A Delsarte–Yudin test of an eigenspace embedding of the point graph of a generalized quadrangle of order (4, 2) as a ground state of 1/(r² + 1) on S¹⁹

N = 45 classical particles lie on the unit sphere in ℝ²⁰, and r is the chord between two. The energy E sums 1/(r² + 1) over all 990 pairs, and E₀ is its minimum. The candidate is the vertices of the point graph of a generalized quadrangle of order (4, 2), which is distance-regular with intersection array {12, 8; 1, 3}, projected on the eigenspace 3 of its adjacency matrix and normalized.

Bounds are rounded outwards (lower ones down, upper ones up). Unlike other decimals, differences from a bound (also as percentages) use its printed value.

A vertex has 12, 32 others at graph distances 1, 2. The eigenvalue equation for the inner products t_i at distance i reads 12t₁ = 3, 1 + 3t₁ + 8t₂ = 3t₁, so they are 1/4, −1/8. Their squares sum to 9/4 over all vertices, which confirms the dimension 45/(9/4) = 20.

With t = x·y = 1 − r²/2, a pair has f(t) = 1/(3 − 2t). The zonal polynomials of S¹⁹ are P₁ = t, P₂ = (20t² − 1)/19, P₃ = (22t³ − 3t)/19, P₄ = (176t⁴ − 44t² + 1)/133, … Decimals are calculated from unrounded values, and then rounded.
t | partners n | f | P₂ | P₃ | P₄
−1/8 | 32 | 4/13 | −11/304 | 85/4864 | 13/4864
1/4 | 12 | 2/5 | 1/76 | −13/608 | −17/2128
So E/N = ½ Σ n f = 476/65. The candidate's structure factors S_k = 1 + Σ n P_k are S₁ = 0, S₂ = 0, S₃ = 99/76, S₄ = 1053/1064, so it's a 2-design. Any configuration's S_k are sums of squares, and for h = Σ c_k P_k,
2E/N = 45c₀ − h(1) + Σ n (f − h) + Σ_(k≥1) c_k S_k.
A bound needs h ≤ f and c₁, c₂, … ≥ 0.

Interpolating f at its own −1/8, −1/8, 1/4, 1/4 gives Newton coefficients 4/13, 32/169, 128/845, 512/4225, and h = 288/845 + (11064/46475) P₁ + (608/4225) P₂ + (4864/46475) P₃. It proves E₀/N ≥ 7.2549, and misses the candidate by (c₃S₃)/2 ≈ 0.0682.

In an ideal 3-design, the 44 partners would have Σt = −1, Σt² = 5/4, Σt³ = −1. Gauss quadrature puts them at the roots of 96t² + 76t − 1, that is at −0.8046, 0.0129, with weights 1.92, 42.08. Let h touch f nearby. The divided differences of f at −2/3, −2/3, 0, 0 are
order 0: 3/13, 3/13, 1/3, 1/3
order 1: 18/169, 2/13, 2/9
order 2: 12/169, 4/39
order 3: 8/169
Newton's products expand as
t + 2/3 = 2/3 + P₁
(t + 2/3)² = 89/180 + (4/3) P₁ + (19/20) P₂
(t + 2/3)²t = 1/15 + (115/198) P₁ + (19/15) P₂ + (19/22) P₃
So h = 862/2535 + (3826/16731) P₁ + (323/2535) P₂ + (76/1859) P₃. The slack f − h = (8/169)(t + 2/3)²t²/(3/2 − t) is nonnegative on [−1, 1). Hence E₀/N ≥ (45c₀ − h(1))/2 = (45 × 862/2535 − 1121/1521)/2, and
7.2823 ≤ E₀/N ≤ 7.3231.

These bounds differ by 0.0408, which is 22% of the 0.184 saved over random positions. Of the slack, 5.3% comes from t = −1/8, 29.3% from t = 1/4 and 65.4% from S₃. The candidate is not a ground state: numerical descent reaches a verified E/N ≤ 7.2854, which is below the candidate's E/N by 0.0377, or 92% of the gap. So 7.2823 ≤ E₀/N ≤ 7.2854.

Lower degrees give 7.223 (degree 1, contacts at −0.023) and 7.277 (degree 2, contacts at −1, 0.006).